Density-matrix conditions for a seven-site cluster with 13 bonds in the Hubbard model

The seven sites have one orbital each, and the 13 bonds are 1–2–…–7, 1–3, 1–6, 2–6, 3–5, 3–6, 4–7 and 5–7. The Hamiltonian is H = −t Σ hᵢⱼ + U Σ nᵢ↑nᵢ↓, where hᵢⱼ = Σσ (c†ᵢσ cⱼσ + h.c.) hops along a bond. Here t = −1 and U = 3, so energies are in units of |t|.

We bound E₀, the lowest energy of this finite lattice model with five electrons and any spin, by minimizing ⟨H⟩ under conditions that every two-electron density matrix obeys. The dual solutions are verified in interval arithmetic.

Bounds are rounded outwards (lower ones down, upper ones up). Gaps, gains and their percentages come from the printed numbers.

The one-electron levels are −2, −1.691, −1, −0.770, 0, 1.583 and 3.878, so five free electrons leave an open shell, with one in the orbital at −1. The best determinant found gives E₀ ≤ −6.4063 and a Lanczos vector of spin 1/2 over 735 determinants gives E₀ ≤ −6.8330, a correlation energy of 0.4267.

Averaged over spin rotations and the four permutations of the sites that preserve H, the one- and two-electron density matrices have 245 distinct entries, which fix ⟨H⟩ and are tied by ⟨Σnᵢ⟩ = 5 and ⟨c†c(Σnᵢ − 5)⟩ = 0. Condition D asks for ⟨A†A⟩ ≥ 0 for every combination A of products cc, which gives blocks of 28 singlet and 21 triplet pairs. Alone, it lets all 10 electron pairs take the ground state of two electrons with the one-body terms divided by 4. That energy is at least −0.8426 for a singlet and −0.9228 for a triplet, so E₀ ≥ 10×(−0.9228) = −9.2280. This puts 2.50 electrons in one orbital.

Q does the same for c†c†, and G for c†c less a constant, with 49 charge and 49 spin operators. T1 and T2 ask for ⟨A†A + AA†⟩ ≥ 0 with A made of ccc or of c†cc, in which three-electron terms cancel; T2 has 343 spin-½ and 147 spin-3/2 operators. Symmetry splits the blocks further.

conditions | largest block | seconds | E₀ ≥ | gap/correlation energy
DQ | 14 | 0.1 | −7.379 | 128%
DG | 21 | 0.2 | −6.965 | 31%
DQG | 21 | 0.2 | −6.9454 | 26%
DQG + T1 | 40 | 0.4 | −6.9050 | 17%
DQG + T2 terms within a bond | 37 | 0.2 | −6.9451 | 26%
DQG + T2 terms on any two sites | 55 | 0.3 | −6.9342 | 24%
DQG + T1 + T2 | 124 | 2.6 | −6.8599 | 6.3%
DQG at Sᶻ = ½, without the spin average | 41 | 1.1 | −6.9111 | 18%

The optima found violate the missing conditions by these lowest eigenvalues, for A with a unit vector of coefficients over distinct products of spin orbitals.

optimum | Q (singlet, triplet) | G (charge, spin) | T1 (spin ½, 3/2) | T2 (spin ½, 3/2)
D | −1.5, −0.25 | −3.8, −0.42 | −1.5, −0.25 | −3.8, −0.42
DQ | imposed | −0.14, −0.18 | −0.081, −0.055 | −0.23, −0.21
DG | −0.043, ≥ 0 | imposed | −0.058, −0.016 | −0.099, −0.023
DQG | imposed | imposed | −0.026, −0.0049 | −0.041, −0.022
DQG + T1 | imposed | imposed | imposed | −0.011, −0.015

A most violated T2 operator at the DQG optimum has 2%, 64% and 34% of its weight on one, two and three sites. Of the 0.0855 that T1 and T2 gain together, T1 alone brings 47% and T2 within bonds 0.4%. Taking one block out of DQG lowers its unrounded bound by 0.360 for D's singlets, 0.103 for G's spin block, 0.023 for D's triplets, 0.020 for Q's singlets and 0.016 for G's charge block, and by under 0.001 for Q's triplets. Some of the uncertified optimal moments compare with the symmetry-averaged trial state's as follows.

moment | DQ | DQG | all five | trial state
⟨n₁⟩ | 0.727 | 0.736 | 0.738 | 0.739
⟨n₃⟩ | 0.773 | 0.747 | 0.752 | 0.753
⟨n₄⟩ | 0.625 | 0.634 | 0.618 | 0.615
⟨n₅⟩ | 0.749 | 0.765 | 0.783 | 0.786
⟨n₁↑n₁↓⟩ | 0.006 | 0.008 | 0.011 | 0.013
⟨n₃↑n₃↓⟩ | 0.035 | 0.060 | 0.069 | 0.071
⟨n₄↑n₄↓⟩ | 0.011 | 0.029 | 0.035 | 0.036
⟨n₅↑n₅↓⟩ | 0.031 | 0.037 | 0.049 | 0.053
⟨h₁₂⟩ | −0.453 | −0.540 | −0.520 | −0.522
⟨h₁₃⟩ | −0.566 | −0.525 | −0.536 | −0.536
⟨h₃₄⟩ | −0.768 | −0.795 | −0.788 | −0.787
⟨h₃₅⟩ | −0.914 | −0.791 | −0.814 | −0.823
⟨h₃₆⟩ | −0.124 | −0.200 | −0.192 | −0.189
⟨S₁·S₂⟩ | 0.125 | 0.091 | 0.109 | 0.110
⟨S₁·S₃⟩ | −0.037 | 0.005 | 0.008 | 0.008
⟨S₃·S₄⟩ | −0.127 | −0.090 | −0.085 | −0.081
⟨S₃·S₅⟩ | −0.203 | −0.137 | −0.147 | −0.150
natural occupation 2 | 1.845 | 1.672 | 1.714 | 1.724
natural occupation 3 | 0.954 | 1.006 | 0.998 | 1.000
natural occupation 4 | 0.155 | 0.297 | 0.286 | 0.274

As U varies, the first three rungs give these lower bounds.

U | best determinant | trial spin | E₀ ≤ | DQ | DG | DQG | last gap/correlation energy
−4 | −12.935 | 1/2 | −13.458 | −41.877 | −14.660 | −14.644 | 227%
1 | −7.596 | 1/2 | −7.684 | −7.837 | −7.705 | −7.701 | 19%
2 | −6.903 | 1/2 | −7.184 | −7.551 | −7.252 | −7.240 | 20%
4 | −6.098 | 1/2 | −6.583 | −7.269 | −6.782 | −6.757 | 36%
8 | −5.595 | 1/2 | −6.077 | −7.071 | −6.462 | −6.425 | 72%
16 | −5.461 | 1/2 | −5.758 | −6.957 | −6.293 | −6.249 | 165%